Two-dimensional H in a trap and in an electric field of 0.8, odd in x: from a local energy fitted at a few configurations to a proof

An electron moves in the xz plane at distance r from a nucleus of charge 1 fixed at the origin. A harmonic trap of frequency 1 is centred on the origin. An electric field of 0.8 is parallel to z. E is the lowest level that is odd in x. In atomic units
  H = −∇²/2 + V, with V = −1/r + 4z/5 + r²/2.
A large variational calculation gives E ≈ 0.83507 (computed). The task is to prove a lower bound without a basis set.

The configurations are |z| ≤ r. The lowest state is unique and has no nodes beyond those that its symmetry forces, so it is χ times a function of r and z, where χ = x. As ∇²χ = 0, ∇²(χf) = χΔf, where Δf = ∇²f + 2∇χ·∇f/χ. Then
  |∇r|² = 1, |∇z|² = 1, ∇r·∇z = z/r, Δr = 3/r, Δz = 0.

The local energy of φ = χ exp(−S) is
  W = Hφ/φ = V + ΔS/2 − |∇S|²/2.
For any state ψ of this form, integration by parts gives ⟨ψ|H − W|ψ⟩ = ∫|∇ψ − ψ∇φ/φ|²/2 ≥ 0, so E ≥ inf W (Barta's inequality). Here S must be finite inside the region. It may have cusps, but no kink across a line, which would add a delta function to W. It is easy to choose the coefficients that maximize the lowest W on a sample of configurations, but that proves nothing, since the optimum tends to push W down wherever it is not sampled. So minimize W numerically to find a counterexample, a simple configuration where W is lower, add it to the sample, and optimize again. The coefficients are rounded one at a time, optimizing the rest again. Rounding can lower W a little. The final bound is a round number just below inf W, and its gap to E comes from the printed numbers. Where W can diverge, the constraint is that its leading coefficient is not negative. Limits are for ε → 0⁺.

Take S = αr + βz + γr² + δz²/(1 + r)² + ηz/(1 + r), for which
  W = (3α − 2)/(2r) + 4γ + 4z/5 + r²/2 + δ/(1 + r)² − 5ηz/(2r(1 + r)²) − 7δz²/(r(1 + r)³) + ηz/(1 + r)³ + 3δz²/(1 + r)⁴ − (α + 2γr − ηz/(1 + r)² − 2δz²/(1 + r)³)²/2 − (β + η/(1 + r) + 2δz/(1 + r)²)²/2 − z(α + 2γr − ηz/(1 + r)² − 2δz²/(1 + r)³)(β + η/(1 + r) + 2δz/(1 + r)²)/r.
The last three terms of S were picked by scanning about 35 simple ones, with constants sized from the variational wave function. That scan already optimized S over all configurations, and proved E ≥ 0.784 with
  S = 0.668r + 0.759z + 0.38r² − 0.06z²/(1 + r)² − 0.3z/(1 + r).
Here the coefficients are found again from a sample, and the known optimum's gap to E sets how finely to round, and when to stop.

Begin with a sample of typical configurations, drawn at random from the variational wave function and moved to the nearest points of a coarse grid:
  r = 1.25, z = −0.75 (at 127° to +z): W ≈ −0.6188 + 1.2α + 4γ − 0.01317δ + 0.2305η − (0.7071α − 0.4243β + 1.768γ + 0.05587δ − 0.08381η)² − (0.5657β − 0.1676δ + 0.2514η)²
  r = 1, z = 0 (at 90° to +z): W = −α²/2 − 2αγ − β²/2 − βη/2 − 2γ² − η²/8 + 3α/2 + 4γ + δ/4 − 1/2
  r = 1.5, z = −0.5 (at 109° to +z): W ≈ 0.05833 + α + 4γ + 0.1045δ + 0.1013η − (0.7071α − 0.2357β + 2.121γ + 0.01508δ − 0.03771η)² − (0.6667β − 0.1067δ + 0.2667η)²
  r = 2, z = 1 (at 60° to +z): W ≈ 2.3 + 0.75α + 4γ + 0.018519δ − 0.10185η − (0.70711α + 0.35355β + 2.8284γ + 0.026189δ + 0.039284η)² − (0.61237β + 0.13608δ + 0.20412η)²
  r = 0.75, z = 0.25 (at 71° to +z): W ≈ −0.852 + 2α + 4γ + 0.238δ − 0.225η − (0.707α + 0.236β + 1.06γ + 0.022δ + 0.077η)² − (0.667β + 0.109δ + 0.381η)²
  r = 2, z = −1 (at 120° to +z): W ≈ 0.7 + 0.75α + 4γ + 0.018519δ + 0.10185η − (0.70711α − 0.35355β + 2.8284γ + 0.026189δ − 0.039284η)² − (0.61237β − 0.13608δ + 0.20412η)²

Round 1. The best coefficients for the sample are about η = −1, δ = 0.52, γ = 0.766, β = 0.82 and α = −0.6542, and the lowest W in it is then 0.975. That is above the computed E, so W must be lower somewhere else.
A counterexample is r = ε, z = ε (at the origin, along +z), where
  εW → 3α/2 − 1.
With these coefficients that is −2.0, so W → −∞. Add it to the sample.

Round 2. The best coefficients for the sample are about η = −0.091, δ = 0.33, γ = 0.391, β = 0.698 and α = 0.668, and the lowest W in it is then 0.823.
A counterexample is r = 1, z = 1 (along +z), where
  W ≈ 0.3 + 1.5α + 4γ − 0.4375δ − 0.5η − (0.7071α + 0.7071β + 1.414γ + 0.1768δ + 0.1768η)².
With these coefficients that is 0.330. Add it to the sample.

Round 3. The best coefficients for the sample are about η = −0.15, δ = −0.009, γ = 0.385, β = 0.664 and α = 0.667, and the lowest W in it is then 0.793.
A counterexample is r = 2, z = −2 (along −z), where
  W ≈ −0.1 + 0.75α + 4γ − 0.25926δ + 0.2037η − (0.70711α − 0.70711β + 2.8284γ + 0.10476δ − 0.078567η)².
With these coefficients that is 0.698. Add it to the sample.

Round 4. The best coefficients for the sample are about η = −0.43, δ = −0.015, γ = 0.393, β = 0.804 and α = 0.667, and the lowest W in it is then 0.792.
A counterexample is r = 0.02, z = −0.02 (along −z), where
  W ≈ −50.016 + 75α + 4γ + 0.83035δ + 2.3841η − (0.70711α − 0.70711β + 0.028284γ + 0.026653δ − 0.67965η)².
With these coefficients that is 0.501. Add it to the sample.

Round 5. The best coefficients for the sample are about η = −0.28, δ = −0.042, γ = 0.383, β = 0.744 and α = 0.667, and the lowest W in it is then 0.791.
A counterexample is r = 1.6, z = −1.6 (along −z), where
  W ≈ −0.625 + 0.9375α + 4γ − 0.3212δ + 0.2788η − (0.7071α − 0.7071β + 2.263γ + 0.1287δ − 0.1046η)².
With these coefficients that is 0.769. Add it to the sample.

Round 6. The best coefficients for the sample are about η = −0.27, δ = −0.063, γ = 0.379, β = 0.75 and α = 0.667, and the lowest W in it is then 0.790.
A counterexample is r = 1.2, z = 0.2 (at 80° to +z), where
  W ≈ 0.04667 + 1.25α + 4γ + 0.1898δ − 0.06731η − (0.7071α + 0.1179β + 1.697γ + 0.004427δ + 0.02435η)² − (0.6972β + 0.05762δ + 0.3169η)².
With these coefficients that is 0.783. Add it to the sample.

Round 7. The best coefficients for the sample are about η = −0.26, δ = −0.08, γ = 0.378, β = 0.737 and α = 0.667, and the lowest W in it is then 0.788.
A counterexample is r = 1.4, z = −0.6 (at 115° to +z), where
  W ≈ −0.21429 + 1.0714α + 4γ + 0.075955δ + 0.14261η − (0.70711α − 0.30305β + 1.9799γ + 0.026306δ − 0.052612η)² − (0.63888β − 0.1331δ + 0.2662η)².
With these coefficients that is 0.783. Add it to the sample.

Round 8. The best coefficients for the sample are about η = −0.51, δ = −0.038, γ = 0.39, β = 0.851 and α = 0.674, and the lowest W in it is then 0.788.
A counterexample is r = 0.1, z = −0.1 (along −z), where
  W ≈ −10.075 + 15α + 4γ + 0.32102δ + 1.991η − (0.70711α − 0.70711β + 0.14142γ + 0.10625δ − 0.58439η)².
With these coefficients that is 0.517. Add it to the sample.

Round 9. The best coefficients for the sample are about η = −0.34, δ = −0.051, γ = 0.388, β = 0.778 and α = 0.67, and the lowest W in it is then 0.786.
A counterexample is r = 1.3, z = 1.3 (along +z), where
  W ≈ 1.1158 + 1.1538α + 4γ − 0.37771δ − 0.36574η − (0.70711α + 0.70711β + 1.8385γ + 0.1511δ + 0.13367η)².
With these coefficients that is 0.748. Add it to the sample.

Round 10. The best coefficients for the sample are about η = −0.28, δ = −0.058, γ = 0.38, β = 0.752 and α = 0.667, and the lowest W in it is then 0.786.
No configuration is much lower now. With S = 0.667r + 0.752z + 0.38r² − 0.058z²/(1 + r)² − 0.28z/(1 + r), the inequality W ≥ 0.78, with its denominators cleared, was verified rigorously for all configurations by Bernstein subdivision. That proves E ≥ 0.78, which leaves a gap of 0.055 to the computed E. This bound is worse than the 0.784 that the scan had already proved. Without rounding, the lowest W in the sample could reach 0.786 (computed). So no coefficients can give more than about that, and the rest of the gap needs more terms.